The ²D terms of g¹⁵ with Coulomb repulsion in a trap: a test of Hund's first rule by pair counting

15 electrons occupy the 18 states of one l = 4 shell, without spin–orbit coupling. With n_λ the number of pairs of orbital angular momentum λ,
H = 100 n₀ + 37 n₁ + 25 n₂ − 2 n₃ − 5 n₄ − 21 n₅ − 14 n₆ − 21 n₇ + 26 n₈,
scaled and rounded from Coulomb repulsion between nodeless oscillator orbitals, less its monopole part. Bound E, the lowest of the two ²D terms, and compare it with the term that Hund's rules pick.

Bounds are rounded outwards (lower ones down, upper ones up), and the distance to Hund's term up. Gaps and percentages come from the printed numbers.

Hund's term ⁴M occurs once and contains the determinant with m = 4, …, −4 up and m = 4, 3, 2, 1, 0, −1 down. That has n₀ = 2/3, n₁ = 6, n₂ = 10/3, n₃ = 14, n₄ = 6, n₅ = 295/13, n₆ = 26/3, n₇ = 420/13 and n₈ = 34/3, so E(⁴M) ≈ −667.67.

Minimizing ⟨H⟩ over mean n_λ ≥ 0, under conditions that every state obeys, bounds E from below. Of the 105 pairs, spin 1/2 makes Y = n₁ + n₃ + n₅ + n₇ = S(S + 1)/2 + 3·15·13/8 = 147/2 triplets. L = 2 fixes X = 2 n₁ + 6 n₂ + 12 n₃ + 20 n₄ + 30 n₅ + 42 n₆ + 56 n₇ + 72 n₈ at 6 + 15·13·20 = 3906. So E ≥ −1984.5, at n₅ ≈ 58.96, n₆ = 63/2 and n₇ = 189/13. The squares of the charge and spin multipoles of rank k ≤ 8 can't be negative: G_k = 15 + 2 Σ R_k n_λ ≥ 0 and G′_k = 45 + 2 (Σ_(λ odd) − 3 Σ_(λ even)) R_k n_λ ≥ 0, with the 6j symbol R_k = 9(−1)^λ{4 4 λ; 4 4 k}. The three holes form pairs too. In a channel of w = 2λ + 1 (singlet) or 3(2λ + 1) (triplet) states, reordering the operators counts h_λ = n_λ + w(1 − 2·15/18) ≥ 0 of them, so n₀ ≥ 2/3, n₁ ≥ 6, n₂ ≥ 10/3, n₃ ≥ 14, n₄ ≥ 6, n₅ ≥ 22, n₆ ≥ 26/3, n₇ ≥ 30 and n₈ ≥ 34/3. With v particles unpaired (the seniority), the quasi-spin Casimir gives n₀ = (15 − v)(5 − v)/36. Only v = 3 occurs here, so n₀ = 2/3.

Each step imposes the violated condition that raises the bound most. Only the closest runners-up are named, and bounds come from the unrounded minima.
1. G₂ = 15 + (1540 n₀ + 1309 n₁ + 883 n₂ + 334 n₃ − 230 n₄ − 665 n₅ − 791 n₆ − 392 n₇ + 784 n₈)/770 is −75.7 there. Imposing G₂ ≥ 0 gives E ≥ −1049.2, at n₂ = 169/14, n₃ = 61/4, n₄ = 136/7 and n₇ = 233/4. In its place, n₈ ≥ 34/3 would give −1531.2, n₁ ≥ 6 would give −1636.5 and G′₆ (which was −46) would give −1650.4.
2. G₄ = 15 + (2002 n₀ + 1001 n₁ − 299 n₂ − 949 n₃ − 467 n₄ + 581 n₅ + 721 n₆ − 784 n₇ + 196 n₈)/1001 is −57.75 there. Imposing G₄ ≥ 0 gives E ≥ −752.2, at n₂ = 189/8, n₅ ≈ 35.22, n₆ = 1/10, n₇ ≈ 38.28 and n₈ = 311/40. In its place, n₅ ≥ 22 would give −872.0, n₈ ≥ 34/3 would give −901.5 and G′₇ (which was −36) would give −902.4.
3. Imposing n₀ ≥ 2/3 gives E ≥ −722.6, at n₀ = 2/3, n₂ ≈ 23.16, n₅ = 33.975, n₆ ≈ 0.607, n₇ = 39.525 and n₈ ≈ 7.07. In its place, G₆ (which was −43) would give −728.7.
4. G′₂ = 45 − (4620 n₀ − 1309 n₁ + 2649 n₂ − 334 n₃ − 690 n₄ + 665 n₅ − 2373 n₆ + 392 n₇ + 2352 n₈)/770 is −108 there. Imposing G′₂ ≥ 0 gives E ≥ −699.9, at n₀ = 2/3, n₂ ≈ 4.09, n₃ ≈ 25.42, n₅ ≈ 25.52, n₆ ≈ 12.59, n₇ ≈ 22.55 and n₈ ≈ 14.15. In its place, G₆ (which was −40) would give −700.8.
5. Imposing n₄ ≥ 6 gives E ≥ −693.8, at n₀ = 2/3, n₁ ≈ 0.439, n₃ ≈ 25.31, n₄ = 6, n₅ ≈ 27.95, n₆ ≈ 8.47, n₇ ≈ 19.80 and n₈ ≈ 16.36. In its place, G′₄ (which was −18) would give −698.9.
6. Imposing n₁ ≥ 6 gives E ≥ −692.9, at n₀ = 2/3, n₁ = 6, n₂ ≈ 8.04, n₃ ≈ 9.86, n₄ = 6, n₅ ≈ 21.54, n₆ ≈ 8.98, n₇ ≈ 36.10 and n₈ ≈ 7.81. In its place, G₇ (which was −17) would give −693.2.
7. Imposing n₈ ≥ 34/3 gives E ≥ −685.5, at n₀ = 2/3, n₁ = 6, n₂ ≈ 2.28, n₃ ≈ 11.21, n₄ ≈ 13.31, n₅ ≈ 25.11, n₆ ≈ 3.91, n₇ ≈ 31.18 and n₈ = 34/3. In its place, n₃ ≥ 14 would give −689.2.
8. G′₆ = 45 − (8580 n₀ + 143 n₁ − 4407 n₂ − 442 n₃ + 3090 n₄ + 1205 n₅ + 1803 n₆ + 152 n₇ + 48 n₈)/1430 is −7.65 there. Imposing G′₆ ≥ 0 gives E ≥ −665.7, at n₀ = 2/3, n₁ = 6, n₂ ≈ 3.44, n₃ ≈ 11.51, n₄ ≈ 9.87, n₅ ≈ 25.92, n₆ ≈ 6.20, n₇ ≈ 30.07 and n₈ = 34/3. In its place, n₂ ≥ 10/3 would give −667.5.
9. Imposing n₆ ≥ 26/3 gives E ≥ −665.3, at n₀ = 2/3, n₁ = 6, n₂ ≈ 2.55, n₃ ≈ 14.09, n₄ ≈ 8.28, n₅ ≈ 24.11, n₆ = 26/3, n₇ ≈ 29.30 and n₈ = 34/3. In its place, G₅ (which was −5.2) would give −665.4.
10. Imposing n₇ ≥ 30 gives E ≥ −652.0, at n₀ = 2/3, n₁ = 6, n₂ ≈ 2.17, n₃ ≈ 15.41, n₄ ≈ 8.67, n₅ ≈ 22.09, n₆ = 26/3, n₇ = 30 and n₈ = 34/3. In its place, n₂ ≥ 10/3 would give −657.7.
11. Imposing n₂ ≥ 10/3 gives E ≥ −634.2, at n₀ = 2/3, n₁ = 6, n₂ = 10/3, n₃ = 29/2, n₄ = 15/2, n₅ = 23, n₆ = 26/3, n₇ = 30 and n₈ = 34/3.
Now all 25 hold. The linear program's multipliers give a certificate, in which no term after the first is negative in this sector. Using Σ n_λ = 105,
H = −3805/6 + (755/9) h₀ + (256/9) h₁ + (773/9) h₈ + (128/9) h₆ + (247/9) h₇ + (137/9) h₂ − (49/9) (Y − 147/2) − (19/18) (X − 3906) ≥ −3805/6.

The best ²D vector in 26 determinants, with n_λ ≈ 0.67, 6.00, 3.51, 14.58, 7.15, 22.92, 8.84, 30.00, 11.33, gives E ≤ −628.9. Its excess of 5.3 over −634.2 comes from the certificate's terms (multiplier times value in the unrounded state), led by (137/9)·0.174 for h₂ (50%) and (128/9)·0.178 for h₆ (48%). The other 2% is rounding. The linear program (7 ms) leaves a gap of 14% of 38.8, that vector's distance to ⁴M. For O cubic in the fermion operators, O†O + OO† ≥ 0 has no three-body part. These T1 and T2 conditions (0.1 s) don't change the figure.
So 33.4 ≤ E − E(⁴M) ≤ 38.8. The ²D terms obey Hund's first rule, as is proved from step 8 on.

Lower and upper bounds on the lowest term of each of these types, measured from ⁴M:
term | how many | linear program | + T1, T2 | at most
²P | 1 | 37.6 | 37.6 | 37.8
²D | 2 | 33.4 | 33.4 | 38.8
²F | 2 | 27.1 | 27.1 | 61.4
²G | 3 | 21.8 | 21.8 | 32.6
²H | 3 | 17.7 | 17.7 | 26.9
²I | 2 | 12.8 | 14.0 | 43.0
²K | 2 | 10.4 | 12.0 | 17.5
²L | 2 | 10.4 | 10.4 | 15.3
²M | 1 | 14.4 | 16.6 | 54.6